Sums of squares for a spin-½ chain of period two with XX, ZZ and Z terms

Each cell n ∈ ℤ has two spins ½, with Pauli matrices (Xₙ, Yₙ, Zₙ) and (X′ₙ, Y′ₙ, Z′ₙ), and

H = Σₙ [−X′ₙXₙ₊₁ + 0.5 ZₙZ′ₙ − 0.5 Z′ₙ].

Bound the ground-state energy per cell, e, by writing H as a constant plus squares.

Bounds are rounded outwards (lower ones down, upper ones up), but values after ≈ are rounded to the nearest. Gaps come from the printed numbers.

Term by term, e ≥ −2. Anticommuting terms do better: (−X′₁X₂ + 0.5Z₁Z′₁)² = 1.25, which leaves −0.5Z′₁, so e ≥ −0.5 − √1.25 ≥ −1.619.

A square A†A has a nonnegative mean, and a Pauli string's lies in [−1, 1]. Write ≃ for equality once summed over translates.
A = 3 − 2Z′₁ − 2X′₁X₂ has A†A = 17 − 12Z′₁ − 12X′₁X₂.
B = 3 + 2Z₁Z′₁ − 2X′₁X₂ has B†B = 17 + 12Z₁Z′₁ − 12X′₁X₂.
The summand of H is then ≃ (1/24) A†A + (1/24) B†B − 17/12, so e ≥ −17/12 ≈ −1.4167.

A better choice:
C = 7 + 4Z₂ + Z′₂ − 5X′₁X₂ + 2Z₂Z′₂ has C†C = 95 + 60Z₂ + 30Z′₂ − 70X′₁X₂ + 36Z₂Z′₂ − 10X′₁X₂Z′₂ ≃ 95 + 60Z₁ + 30Z′₁ + 36Z₁Z′₁ − 70X′₁X₂ − 10X′₁X₂Z′₂.
D = 4 − Z′₂ − 4X′₁X₂ − 3iY′₁X₂ has D†D = 42 − 24Z′₁ − 8Z′₂ − 32X′₁X₂ + 8X′₁X₂Z′₂ ≃ 42 − 32Z′₁ − 32X′₁X₂ + 8X′₁X₂Z′₂.
E = 7 − Z₁ − 2Z′₁ + 3Z₁Z′₁ − 6X′₁X₂ − 2iY′₁X₂ has E†E = 103 − 26Z₁ − 58Z′₁ + 46Z₁Z′₁ − 76X′₁X₂.
The summand of H is then ≃ 0.0035 C†C + 0.0042 D†D + 0.0081 E†E − 1.3432 + 0.0006 Z₁ − 0.0008 Z′₁ + 0.0014 Z₁Z′₁ − 0.005 X′₁X₂ + 0.0014 X′₁X₂Z′₂, so e ≥ −1.3524, after subtracting the sizes of the leftover strings.

Matrix-product states of bond dimension χ give e ≤ −1.327531 (χ = 2) and −1.327572 (χ = 4 to 32). From its unrounded means, the best has ⟨C†C⟩ = 0.79, ⟨D†D⟩ = 0.83 and ⟨E†E⟩ = 1.71. With their weights these contribute 0.0028 + 0.0035 + 0.0139 = 0.0202 to its excess of about 0.0248 over −1.3524, and the leftover strings the rest. The best product state found has −1.154701, which puts the correlation energy at about 0.172871. Gaps to −1.327572 below are fractions of that.

A semidefinite program finds the best squares built from all strings, of limited length, in a window of sites (ordered 1, 1′, 2, …), with leftover terms of H bounded by their size:

most factors | most sites spanned | window | strings | e ≥ | gap | time
1 | 1 | 4 | 13 | −1.619 | 169% | 0.02 s
1 | 1 | 12 | 37 | −1.619 | 169% | 0.02 s
2 | 2 | 4 | 40 | −1.341 | 7.8% | 0.02 s
2 | 2 | 10 | 112 | −1.3297 | 1.2% | 0.04 s
2 | 3 | 6 | 100 | −1.3290 | 0.83% | 0.04 s
3 | 3 | 4 | 112 | −1.341 | 7.8% | 0.03 s
3 | 3 | 6 | 208 | −1.3288 | 0.71% | 0.07 s
2 | 3 | 10 | 184 | −1.32812 | 0.32% | 0.06 s
3 | 3 | 8 | 304 | −1.32772 | 0.086% | 0.2 s
3 | 3 | 12 | 496 | −1.327598 | 0.015% | 0.6 s
3 | 4 | 6 | 397 | −1.3288 | 0.71% | 0.2 s
4 | 4 | 6 | 640 | −1.3288 | 0.71% | 0.7 s
4 | 4 | 8 | 1024 | −1.32772 | 0.086% | 2 s

So −1.327598 ≤ e ≤ −1.327572. The lower bound comes from the row (3, 3, 12), by a separate certificate that is not printed.

uncertified mean | best row's optimum | trial state
X′ₙXₙ₊₁ | 0.633 | 0.633
ZₙZ′ₙ | −0.623 | −0.623
Z′ₙ | 0.765 | 0.765
Zₙ | −0.765 | −0.765
X′ₙXₙ₊₁Z′ₙ₊₁ | 0.449 | 0.449